Is there a gap in a weighted Fredkin chain?

Each site of an infinite chain has the states |u⟩, |d⟩, and H = Σhᵢ, where hᵢ acts on 3 consecutive sites as P₁ + P₂ + P₃, with orthogonal projectors on
P₁: |udu⟩ − 2|uud⟩
P₂: |dud⟩ − 3|udd⟩
P₃: |uuu⟩
Bound Δ, the infimum of the positive spectrum over all finite defects and domain walls between zero-energy states.

All bounds are rounded outwards (lower ones down, upper ones up). The percentage width comes from the printed bounds, as does the percentage after “at least”, which is rounded down.

The moves conserve the count N(d). Up to period 3, the repeating pattern on which no term acts is d.

Upper bounds. H maps a finite defect in such patterns only to other shapes and positions of it, and any positive level among these is at least Δ (z is the Bloch phase per step, tried at ±1). A search of hundreds of defects for low levels gave this example:
- …ddd u ddd… only hops, in steps of 1. On it 10H = 10 − 3z − 3z⁻¹. At z = 1 this is 2/5.

On 4 sites, h₁+h₂ splits the strings on which it acts into connected classes:
uuuu: 2
uuud uudu uduu: [[9,−2,0], [−2,5,−2], [0,−2,1]]/5, characteristic polynomial (x − 1)(25x² − 50x + 1), eigenvalues (5 − 2√6)/5, 1, (5 + 2√6)/5
uudd udud: [[17,−7], [−7,3]]/10, characteristic polynomial 50x² − 100x + 1, eigenvalues (10 − 7√2)/10, (10 + 7√2)/10
uddu duud dudu: [[9,0,−3], [0,8,−4], [−3,−4,3]]/10, characteristic polynomial x(50x² − 100x + 49), eigenvalues 0, (10 − √2)/10, (10 + √2)/10
uddd dudd ddud: [[9,−3,0], [−3,10,−3], [0,−3,1]]/10, eigenvalues 0, 7/10, 13/10
duuu: 1

On 5 sites, h₁+h₂+h₃ has these lowest classes:
uuuud uuudu uuduu uduuu: [[14,−2,0,0], [−2,10,−2,0], [0,−2,5,−2], [0,0,−2,6]]/5, characteristic polynomial (x − 2)(25x³ − 125x² + 172x − 64), eigenvalues 0.608, 1.41, 2, 2.98
uuudd uudud uuddu uduud ududu: [[27,−7,0,0,0], [−7,11,0,−4,0], [0,0,17,0,−7], [0,−4,0,10,−4], [0,0,−7,−4,5]]/10, characteristic polynomial 3125x⁵ − 21875x⁴ + 52750x³ − 51125x² + 16495x − 196, eigenvalues 0.0123, 0.621, 1.34, 2.05, …
uuddd ududd uddud duudd dudud: [[17,−7,0,0,0], [−7,12,−3,0,0], [0,−3,10,0,−3], [0,0,0,17,−7], [0,0,−3,−7,4]]/10, eigenvalues 0.00918, 0.593, 1.16, 2.02, …
udduu duuud duudu duduu: [[9,0,0,−3], [0,18,−4,0], [0,−4,10,−4], [−3,0,−4,3]]/10, characteristic polynomial 250x⁴ − 1000x³ + 1255x² − 510x + 9, eigenvalues 0.0185, 0.871, 1.13, 1.98
udddd duddd ddudd dddud: [[9,−3,0,0], [−3,10,−3,0], [0,−3,10,−3], [0,0,−3,1]]/10, characteristic polynomial x(x − 1)(50x² − 100x + 41), eigenvalues 0, (10 − 3√2)/10, 1, (10 + 3√2)/10

Lower bounds. Let εₘ be the least nonzero level of m consecutive terms with open ends. Terms more than 2 apart commute, so their products are ≥ 0, and ‖h‖ ≤ 1. Squaring the block and adding its translates, as Knabe did, then gives Δ ≥ (mεₘ − 2²)/(m − 2), which no length below makes positive. More flexibly, a semidefinite program makes Σᵢⱼhᵢhⱼ/(m − |i − j|) − γΣhᵢ/m + Y⊗1 − 1⊗Y ≥ 0 on the block, where Y acts on the excited states of m − 1 terms, within each class of strings that they connect. Over all translates Y cancels and only distant products are missing, so H² ≥ γH and Δ ≥ γ.
m | largest matrix | εₘ ≥ | in the class of | unknowns in Y | γ | seconds
3 | 5 | 0.00918 | uuddd | 17 | fails (≈ −0.20) | 0.02
4 | 9 | 0.00908 | uudddd | 65 | 0.0246 | 0.07
5 | 14 | 0.00907 | uuddddd | 219 | 0.0468 | 0.1
6 | 28 | 0.00907 | uudddddd | 749 | 0.0555 | 0.3
7 | 48 | 0.00907 | uuddddddd | 2561 | 0.0676 | 4
8 | 90 | 0.00907 | uudddddddd | – | not run | 0.06
9 | 165 | 0.00907 | uuddddddddd | – | not run | 0.1

What mattered at m = 6. Each version of that inequality is limited by a worst block state (uncertified), whose products at distance 0, 1, … add up to about the best γ, in units of its energy. With Y = 0 it has ≈0, ≈0, 1, 53, 45, 1% of its energy on successive terms, whereas Y forces equal shares.
version | % of its energy in the leading parts of h | products by distance | γ
Y = 0 | P₁: 49, P₂: 34, P₃: 17 | 1.000, −1.059, −0.157, 0.0001, ≈0, ≈0 | none
no products beyond distance 2 | P₁: 56, P₂: 37, P₃: 7 | 1.000, −0.945, −0.079 | none
full | P₁: 52, P₂: 38, P₃: 10 | 1.0000, −0.9678, −0.0318, 0.0336, 0.0161, 0.0054 | 0.0555

So 0.0676 ≤ Δ ≤ 2/5, a width of 83% of the upper bound. The level ε₉ ≤ 0.00908, with ≈0, ≈0, ≈0, ≈0, ≈0, ≈0, 1, 50, 49% of its energy on successive terms, lies at least 86% below Δ: the ends put it inside the bulk gap.